A one-dimensional cluster A₂BC with contact forces

The real line holds two bosons A of mass 2, one particle B of mass 1 and one particle C of mass 5. H = Σpᵢ²/2mᵢ + Σgᵢⱼδ(xᵢ − xⱼ) over six pairs (ħ = 1), where g(AA) = −4, g(AB) = −3, g(AC) = −4 and g(BC) = −2. Is A₂BC stable, and where is the bottom E of its spectrum?

Decimal bounds, including those on the margin of stability, are rounded outwards (lower ones down, upper ones up). Percentages come from the printed bounds.

A pair of reduced mass μ has the cusp exp(−κ|x|), with κ = −μg: κ(AA) = 4 × 1 = 4, κ(AB) = 3 × 2/3 = 2, κ(AC) = 4 × 10/7 = 40/7 and κ(BC) = 2 × 5/6 = 5/3. So A₂ is bound at −½ × 4 × 4 = −8, AB is bound at −½ × 2 × 3 = −3, AC is bound at −½ × 40/7 × 4 = −80/7 and BC is bound at −½ × 5/3 × 2 = −5/3.

Hall–Post: the internal kinetic energy is the sum of the pairs' relative ones with weights (mᵢ + mⱼ)/10, and each weight divides that pair's energy. That gives E ≥ −8/(2/5) − 2 × 3/(3/10) − 2 × (80/7)/(7/10) − (5/3)/(3/5) = −33265/441 ≥ −75.4309.

Barta: E is at least the least Hψ/ψ of any positive ψ. The product ψ of the six cusps cancels every δ, and decays in each gap at the rate a = Σκ of the pairs spanning it. With vᵢ = −∂ᵢ ln ψ/mᵢ, the six orderings up to reflection have
ordering | a | v | Hψ/ψ = −Σ½mv² | probability, rounded to sum to 1
AABC | 82/7, 108/7, 275/21 | −41/7, −13/7, 7/3, 55/21 | −1681/49 − 169/49 − 49/18 − 15125/882 = −8471/147 | 0.0926
AACB | 82/7, 108/7, 17/3 | −41/7, −13/7, 41/21, 17/3 | −1681/49 − 169/49 − 8405/882 − 289/18 = −9311/147 | 0.2140
ABAC | 82/7, 281/21, 275/21 | −41/7, −5/3, 1/7, 55/21 | −1681/49 − 25/18 − 1/49 − 15125/882 = −7771/147 | 0.1067
ABCA | 82/7, 281/21, 82/7 | −41/7, −5/3, 1/3, 41/7 | −1681/49 − 25/18 − 5/18 − 1681/49 = −10331/147 | 0.1193
ACAB | 82/7, 281/21, 17/3 | −41/7, −1/3, 27/7, 17/3 | −1681/49 − 5/18 − 729/49 − 289/18 = −9631/147 | 0.2467
BAAC | 17/3, 281/21, 275/21 | −17/3, −27/7, 1/7, 55/21 | −289/18 − 729/49 − 1/49 − 15125/882 = −2357/49 | 0.2207
The least value, in ABCA, proves E ≥ −10331/147 ≥ −70.2790. The probabilities go as 1/Πa, and averaging with their unrounded values gives E ≤ −59.6950.

The v need not be a gradient. Squaring ∂ᵢ + mᵢvᵢ proves E ≥ −max Σ½mv² whenever the separation speeds of two neighbours, before and after their exchange, add up to at least −2g: 8 for AA, 6 for AB, 8 for AC and 4 for BC. The optimum rounds to this, with v reversed and negated in mirror images.
ordering | v | Σ½mv²
AABC | −5.95, −1.95, 2.07, 2.74 | 60.11645
AACB | −5.78, −1.78, 1.96, 5.29 | 60.17285
ABAC | −6.01, −2.2, −0.22, 2.93 | 60.05075
ABCA | −5.53, −1.58, 0.42, 5.27 | 60.043
ACAB | −5.35, −0.52, 3.74, 5.79 | 60.04815
BAAC | −6.36, −4.17, −0.17, 3 | 60.1426
In ACAB, for instance, AC has 4.83 + 3.17 = 8 with CAAB, CA has 4.26 + 3.74 = 8 with AACB and AB has 2.05 + 3.95 = 6 with ACBA. Hence E ≥ −60.17285.

For an upper bound, let the rate in a gap depend freely on the two groups that it separates: a = 11.4 for A–ABC, 5.7 for B–A₂C, 13.9 for C–A₂B, 15.4 for A₂–BC and 13.5 for AB–AC.
ordering | probability | v | Σ½mv² | contacts Σga
AABC | 0.0906 | −5.7, −2, 1.5, 2.78 | 56.94 | −45.6 − 46.2 − 27.8 = −119.6
AACB | 0.2210 | −5.7, −2, 1.94, 5.7 | 62.14 | −45.6 − 61.6 − 11.4 = −118.6
ABAC | 0.1034 | −5.7, −2.1, −0.2, 2.78 | 54.06 | −34.2 − 40.5 − 55.6 = −130.3
ABCA | 0.1261 | −5.7, −2.1, 0.42, 5.7 | 67.63 | −34.2 − 27 − 45.6 = −106.8
ACAB | 0.2521 | −5.7, −0.42, 3.9, 5.7 | 64.39 | −45.6 − 54 − 17.1 = −116.7
BAAC | 0.2068 | −5.7, −3.9, −0.2, 2.78 | 50.82 | −17.1 − 54 − 55.6 = −126.7
The unrounded entries give E ≤ −59.8588, and sums of 3, 8 and 24 such functions, with identical particles told apart and then symmetrized, give −59.8907, −59.9448 and −59.9647 (0.90 s).

Against E ≤ −59.9647, relative gaps are 26% for Hall–Post, 17% for Barta and 0.23% for the unrounded v, whose bound is −60.0999 (10 ms). Uncertified, the optimum's multipliers (and the trial state) give probability 0.261 (0.256) to ACAB, 0.230 (0.226) to AACB and 0.186 (0.197) to BAAC, the trial state's three likeliest orderings, while ⟨δ⟩ is 6.44 (6.38) for AA, 4.09 (4.07) for AB, 7.70 (7.71) for AC and 4.16 (4.21) for BC.

The same bound on the fragments gives thresholds of at least −41.1638 for B + A₂C, at least −19.7066 for A + ABC, −18 for C + A₂B, −101/7 for AB + AC and −29/3 for A₂ + BC. So A₂BC is stable, by at least 18.8009, or about 31% of |E|.